The magnetization curve of a spin-(½, 1, ½, ½) Heisenberg strip with four sites, two triangles and one square per cell

Each cell n ∈ ℤ has spins aₙ, bₙ, cₙ and dₙ of lengths ½, 1, ½ and ½ (ħ = 1), and

H = H₀ − h Sᶻ_total, with H₀ = Σₙ [aₙ·bₙ + aₙ·cₙ + aₙ·dₙ + bₙ·aₙ₊₁ + cₙ·dₙ + dₙ·aₙ₊₁ + dₙ·bₙ₊₁].

Bound M, the ground state's Sᶻ per cell, for h ≥ 0.

Bounds on energies, M and h are rounded outwards (lower ones down, upper ones up). Widths come from the printed bounds.

Let e(h) be the ground-state energy per cell. At h = 3.2, the translates of

K = 0.66 a₁·b₁ + 0.34 a₂·b₂ + a₁·c₁ + a₁·d₁ + b₁·a₂ + c₁·d₁ + d₁·a₂ + d₁·b₂ − 1.42 aᶻ₁ − 1.78 aᶻ₂ − 2.6 bᶻ₁ − 0.6 bᶻ₂ − 3.2 cᶻ₁ − 3.2 dᶻ₁

add up to H. The lowest sectors of K begin at −5.919 for total Sᶻ = 0 (36 states), −6.393 for 1 (30), −6.4103 for 2 (17) and −6.322 for 3 (6). So e(3.2) ≥ −6.411.

Below, L ≤ e comes in the same way from clusters of up to nine spins, with the best added operator that cancels between translates. These are separate certificates, which are not printed, and L(3.2) = −6.3343 improves on the bound from K. A matrix-product state with ⟨H₀⟩ ≤ ε and magnetization m (both rounded safely) gives e ≤ U = ε − hm, rounded up. Reversing all spins shows that M ≥ 0 for h > 0. A ground state at h is a trial state at h′, so (h′ − h)M ≤ U(h) − L(h′), and the best h′ on each side gives the last column. A cluster certificate proves M = 2.5 for h > 4.453.

h | ε | m | U | L | proved M
0 | −2.531 | 0.5 | −2.531 | −2.599 | within ±0.61
0.4 | −2.531 | 0.5 | −2.731 | −2.772 | 0.33 to 0.74
0.8 | −2.531 | 0.5 | −2.931 | −3.024 | 0.41 to 1.11
1.2 | −1.5262 | 1.5 | −3.3262 | −3.372 | 0.75 to 1.51
1.6 | −1.5262 | 1.5 | −3.9262 | −3.94 | 1.38 to 1.51
2 | −1.5262 | 1.5 | −4.5262 | −4.5353 | 1.465 to 1.507
2.4 | −1.5262 | 1.5 | −5.1262 | −5.1334 | 1.482 to 1.511
2.8 | −1.5262 | 1.5 | −5.7262 | −5.7328 | 1.488 to 1.521
3.2 | −1.5262 | 1.5 | −6.3262 | −6.3343 | 1.49 to 1.61
3.6 | −0.7765 | 1.7121 | −6.94 | −6.968 | 1.51 to 1.90
4 | 0.1333 | 1.9526 | −7.6771 | −7.697 | 1.77 to 2.11
4.4 | 1.4299 | 2.2588 | −8.5088 | −8.519 | 2.02 to 2.48
4.8 | 2.5 | 2.5 | −9.5 | −9.5 | 2.5

The trial states stay at m ≈ 1/2 (1/5 of saturation) from h = 0 to 0.8, but with U − L up to 0.093 there, M is held only loosely. The trial state at h = 0 has, averaged over n, ⟨aᶻₙ⟩ = −0.260, ⟨bᶻₙ⟩ = 0.594, ⟨cᶻₙ⟩ = 0.347, ⟨dᶻₙ⟩ = −0.181, ⟨aₙ·bₙ⟩ = −0.512, ⟨aₙ·cₙ⟩ = −0.243, ⟨aₙ·dₙ⟩ = 0.048, ⟨bₙ·aₙ₊₁⟩ = −0.740, ⟨cₙ·dₙ⟩ = −0.418, ⟨dₙ·aₙ₊₁⟩ = 0.105 and ⟨dₙ·bₙ₊₁⟩ = −0.771.

The trial energy −1.5262 − 1.5h exceeds L(1.2) by at most 0.0458 and L(3.2) by at most 0.0081, so 1.5 − 0.0458/(h − 1.2) ≤ M ≤ 1.5 + 0.0081/(3.2 − h) in between. For 1.7 ≤ h ≤ 2.7, this keeps M within 1.40 to 1.52, where 3/2 is 3/5 of saturation. The trial state at h = 1.2 has, averaged over n, ⟨aᶻₙ⟩ = −0.348, ⟨bᶻₙ⟩ = 0.923, ⟨cᶻₙ⟩ = 0.484, ⟨dᶻₙ⟩ = 0.441, ⟨aₙ·bₙ⟩ = −0.580, ⟨aₙ·cₙ⟩ = −0.297, ⟨aₙ·dₙ⟩ = −0.355, ⟨bₙ·aₙ₊₁⟩ = −0.643, ⟨cₙ·dₙ⟩ = 0.234, ⟨dₙ·aₙ₊₁⟩ = −0.314 and ⟨dₙ·bₙ₊₁⟩ = 0.427.

At h = 2.4, the rows 1.6 and 3.2 give (−3.94 + 5.1262)/0.8 ≤ M ≤ (−5.1262 + 6.3343)/0.8. That interval depends on the cluster (a run of sites in the order a₁, b₁, c₁, d₁, a₂, …) as follows. The row a₁…b₂ beats the −6.411 of K on the same cluster, because K has only simple weights and no other added operator.

best of up to three clusters of each length, by the sum of both L | L(1.6) | L(3.2) | M(2.4) | width, as a part of saturation | time
a₁…b₂ | −4.191 | −6.404 | 1.16 to 1.60 | 18% | 0.3 s
b₁…d₂ | −3.998 | −6.559 | 1.41 to 1.80 | 16% | 0.7 s
b₁…a₃ | −3.965 | −6.361 | 1.451 to 1.544 | 3.7% | 2 s
first table (up to 9 spins) | −3.94 | −6.3343 | 1.482 to 1.511 | 1.2% | 10 s

The rounded table can't prove an exactly flat plateau, but it limits how wide one can be. A state of magnetization M has ⟨H₀⟩ ≥ L + hM for every row of the first table. To be a ground state it must lie at or below every trial energy, which is possible only between the fields listed here for chosen values of M.

M | ⟨H₀⟩ ≥ | lowest h | highest h
1/2 | −2.572 | 0 | (−1.5262 + 2.572)/(1.5 − 0.5) ≤ 1.05
3/2 | −1.5328 | (−1.5328 + 2.531)/(1.5 − 0.5) ≥ 0.99 | (−0.7765 + 1.5328)/(1.7121 − 1.5) ≤ 3.57